Eight impenetrable particles of unequal masses

Point particles of masses 2, 2, 2, 3, 4, 4, 2 and 3 keep that order in a hard box of length 1. H = −Σ(1/mᵢ)∂ᵢ², and ψ vanishes at every contact, so this is a billiard in an 8-simplex. Bound its ground energy E, in units of π².

Bounds are rounded outwards (lower ones down, upper ones up). Percentages come from the printed bounds.

Equal masses m are free fermions with E = 204/m, and adding mass lowers E, so 51 ≤ E ≤ 102.

Let s₀, …, s₈ be the gaps. Their product φ is positive, and its local energy Hφ/φ, whose minimum is a lower bound (Barta), is 1/(s₀s₁) + 1/(s₁s₂) + 1/(s₂s₃) + 2/(3s₃s₄) + 1/(2s₄s₅) + 1/(2s₅s₆) + 1/(s₆s₇) + 2/(3s₇s₈). Apply AM–GM with the weights (8, 5, 6, 5, 5, 4, 6, 7)/46. The resulting monomial is least at s = (8, 13, 11, 11, 10, 9, 10, 13, 7)/92, so π²E ≥ 8×46³/(7⁷·8⁸·9⁹·10²⁵·11²²·12¹²·13²⁶·15⁵·16¹²·20⁵·21⁷)^(1/46), or E ≥ 48.69.

Dropping the kinetic energy of every (k + 1)-th particle turns it into a wall that may stand anywhere. A block between walls costs e/length², and by Hölder the blocks together cost at least (Σ∛e)³. Unequal blocks are triangles and tetrahedra, certified by finite elements. Their e and all cube roots are rounded down.

k | frozen particles | blocks' masses and e | cost
1 | 1, 3, 5, 7 | (2) 1/2; (3) 1/3; (4) 1/4; (3) 1/3 | (0.793 + 0.693 + 0.629 + 0.693)³ ≥ 22.14
1 | 2, 4, 6, 8 | (2) 1/2; (2) 1/2; (4) 1/4; (2) 1/2 | (0.793 + 0.793 + 0.629 + 0.793)³ ≥ 27.21
2 | 1, 4, 7 | (2, 2) 5/2; (4, 4) 5/4; (3) 1/3 | (1.357 + 1.077 + 0.693)³ ≥ 30.57
2 | 2, 5, 8 | (2) 1/2; (2, 3) 2.062; (4, 2) 1.821 | (0.793 + 1.272 + 1.221)³ ≥ 35.48
2 | 3, 6 | (2, 2) 5/2; (3, 4) 1.450; (2, 3) 2.062 | (1.357 + 1.131 + 1.272)³ ≥ 53.15
3 | 1, 5 | (2, 2, 3) 6.125; (4, 2, 3) 4.873 | (1.829 + 1.695)³ ≥ 43.76
3 | 2, 6 | (2) 1/2; (2, 3, 4) 4.953; (2, 3) 2.062 | (0.793 + 1.704 + 1.272)³ ≥ 53.54
3 | 3, 7 | (2, 2) 5/2; (3, 4, 4) 3.888; (3) 1/3 | (1.357 + 1.572 + 0.693)³ ≥ 47.51
3 | 4, 8 | (2, 2, 2) 7; (4, 4, 2) 4.581 | (1.912 + 1.660)³ ≥ 45.57

Each particle moves in k of its k + 1 rows, so E ≥ 22.14 + 27.21 ≥ 49.35, E ≥ (30.57 + 35.48 + 53.15)/2 ≥ 59.60 and E ≥ (43.76 + 53.54 + 47.51 + 45.57)/3 ≥ 63.46. From above, try Πsᵃ, with a power a for each gap.

gap | adjacent Σ1/m | a | Σ(1/m)/(2a − 1) | mean s
s₀ | 1/2 | 5/4 | 1/3 | 3.5/34 = 0.103
s₁ | 1/2 + 1/2 = 1 | 3/2 | 1/2 | 4/34 = 0.118
s₂ | 1/2 + 1/2 = 1 | 3/2 | 1/2 | 4/34 = 0.118
s₃ | 1/2 + 1/3 = 5/6 | 3/2 | 5/12 | 4/34 = 0.118
s₄ | 1/3 + 1/4 = 7/12 | 5/4 | 7/18 | 3.5/34 = 0.103
s₅ | 1/4 + 1/4 = 1/2 | 5/4 | 1/3 | 3.5/34 = 0.103
s₆ | 1/4 + 1/2 = 3/4 | 3/2 | 3/8 | 4/34 = 0.118
s₇ | 1/2 + 1/3 = 5/6 | 3/2 | 5/12 | 4/34 = 0.118
s₈ | 1/3 | 5/4 | 2/9 | 3.5/34 = 0.103

With Σ(2a + 1) = 34 and the fourth column's sum, Dirichlet's integral gives π²E ≤ 33×32×(251/72)/4. A polynomial factor improves on it:

degree | terms | E ≤ | excess over 63.46 | time
0 | 1 | 93.25 | 47% | 6 ms
1 | 9 | 91.84 | 45% | 7 ms
2 | 45 | 85.42 | 35% | 10 ms
3 | 165 | 83.76 | 32% | 40 ms

So 63.46 ≤ E ≤ 83.76, where the lower bound is that of k = 3. The last trial state has the mean gaps (0.100, 0.126, 0.127, 0.120, 0.106, 0.100, 0.114, 0.117, 0.088), which as rounded add up to 0.998.